Exact dimer ground states of a spin-½ chain with two dimers per cell

Each cell n ∈ ℤ has spins aₙ, bₙ, cₙ and dₙ of length ½ (ħ = 1), in that order. With Tₙ = aₙ + bₙ and Uₙ = cₙ + dₙ,

H = D + λV, D = Σₙ [0.5 Tₙ² + 0.5 Uₙ²], V = Σₙ [dₙ·Tₙ₊₁ − cₙ·Tₙ + aₙ₊₁·Tₙ].

Singlets on these dimers have energy 0. Bracket the range −λ₋ ≤ λ ≤ λ₊ in which no state is lower.

Bounds are rounded outwards (lower ones down, upper ones up), but values after ≈ are rounded to the nearest. Percentages come from the printed bounds.

If C is a spin, or a sum of spins, outside a dimer of total spin T, and has length at most ℓ, then −r T²/2 ≤ C·T ≤ ℓ T²/2, with r = 1 for ℓ = ½ and ℓ + 1 otherwise, the triplet being the worst case. H ≥ 0 as long as each dimer's term in D pays for its terms in λV.

For λ > 0, the terms of V, grouped by dimer, obey (dₙ₋₁ + aₙ₊₁)·Tₙ − cₙ·Tₙ ≥ −(2 + 1/2) Tₙ²/2, so λ₊ ≥ 2/5. H is also the sum of the translates of

0.375 T₁² + 0.125 T₂² + 0.5 U₁² + λ[d₁·T₂ − c₁·T₁ + a₂·T₁],

which on a₁…b₂ first turns negative at |λ| = 1.0000 for total spin 0, 0.6733 for 1 and 1.1779 for 2 (and no sooner for any other), so λ₊ ≥ 0.673.

Any state with ⟨λV⟩ < 0 wins once |λ| > ⟨D⟩/|⟨V⟩|. Trial states that gained little or nothing are left out. As a product state that repeats every cell, couple b₁ with a₂ to a singlet, so that ⟨b₁·a₂⟩ = −3/4; likewise c₁ with d₁. Per cell this has ⟨D⟩ = 3/4 and ⟨V⟩ = −3/4, so λ₊ ≤ 1. The best state of a finite run, with singlets elsewhere, gives λ₊ ≤ 0.8619 on c₁…b₃ (total spin 1), 0.8376 on c₁…d₃ (1) and 0.7956 on c₁…b₄ (1). Matrix-product states of bond dimension χ give λ₊ ≤ 0.74320/0.94275 ≤ 0.7884 (χ = 8), 0.64588/0.83326 ≤ 0.7752 (χ = 16) and 0.66425/0.85837 ≤ 0.7739 (χ = 32). Sharing each term among its copies in a cluster, equally or optimally, gives these lower bounds on λ₊:

best cluster tried of each length | equal shares | optimized | short of 0.7739 by | time
a₁…b₂ | 0.602 | 0.673 | 13% | 0.04 s
a₁…c₂ | 0.6269 | 0.675 | 13% | 0.04 s
a₁…d₂ | 0.581 | 0.675 | 13% | 0.05 s
a₁…a₃ | 0.488 | 0.723 | 6.6% | 0.07 s
a₁…b₃ | 0.635 | 0.731 | 5.5% | 0.2 s
a₁…c₃ | 0.638 | 0.731 | 5.5% | 1 s
a₁…d₃ | 0.595 | 0.732 | 5.4% | 5 s

So 0.732 ≤ λ₊ ≤ 0.7739. The lower bound comes from the row a₁…d₃, and the upper from the state with χ = 32, by separate certificates that are not printed.

For λ < 0, the terms of −V, grouped by dimer, obey cₙ·Tₙ − (dₙ₋₁ + aₙ₊₁)·Tₙ ≥ −(1 + 1) Tₙ²/2, so λ₋ ≥ 1/2. H is also the sum of the translates of

0.375 T₁² + 0.125 T₂² + 0.5 U₁² + λ[d₁·T₂ − c₁·T₁ + a₂·T₁],

which on a₁…b₂ first turns negative at |λ| = 1.3911 for total spin 0, 0.8586 for 1, 0.7651 for 2 and 4.0000 for 3, so λ₋ ≥ 0.765.

As a product state that repeats every cell, couple b₁ + d₁ (spin 1) with c₁ to total spin ½, pointing up, so that, for example, ⟨b₁·c₁⟩ = −1/2, ⟨bᶻ₁⟩ = 1/3 and ⟨cᶻ₁⟩ = −1/6; point a₁ up. Per cell this has ⟨D⟩ = 7/6 and ⟨V⟩ = 23/18, so λ₋ ≤ 21/23 ≈ 0.9130. Finite runs give λ₋ ≤ 0.8908 on c₁…b₄ (total spin 2). Matrix-product states give λ₋ ≤ 1.3515/1.6959 ≤ 0.797 (χ = 4) and 1.2949/1.6359 ≤ 0.7916 (χ = 8). Clusters give these lower bounds on λ₋:

best cluster tried of each length | equal shares | optimized | short of 0.7916 by | time
a₁…b₂ | 0.704 | 0.765 | 3.4% | 0.03 s
d₁…b₃ | 0.593 | 0.765 | 3.4% | 0.03 s
a₁…d₂ | 0.767 | 0.775 | 2.1% | 0.06 s
a₁…a₃ | 0.692 | 0.779 | 1.6% | 0.09 s
a₁…b₃ | 0.707 | 0.780 | 1.5% | 0.2 s
a₁…c₃ | 0.717 | 0.781 | 1.3% | 0.8 s
a₁…d₃ | 0.755 | 0.7843 | 0.92% | 5 s

So 0.7843 ≤ λ₋ ≤ 0.7916. The lower bound comes from the row a₁…d₃, and the upper from the state with χ = 8, by separate certificates that are not printed.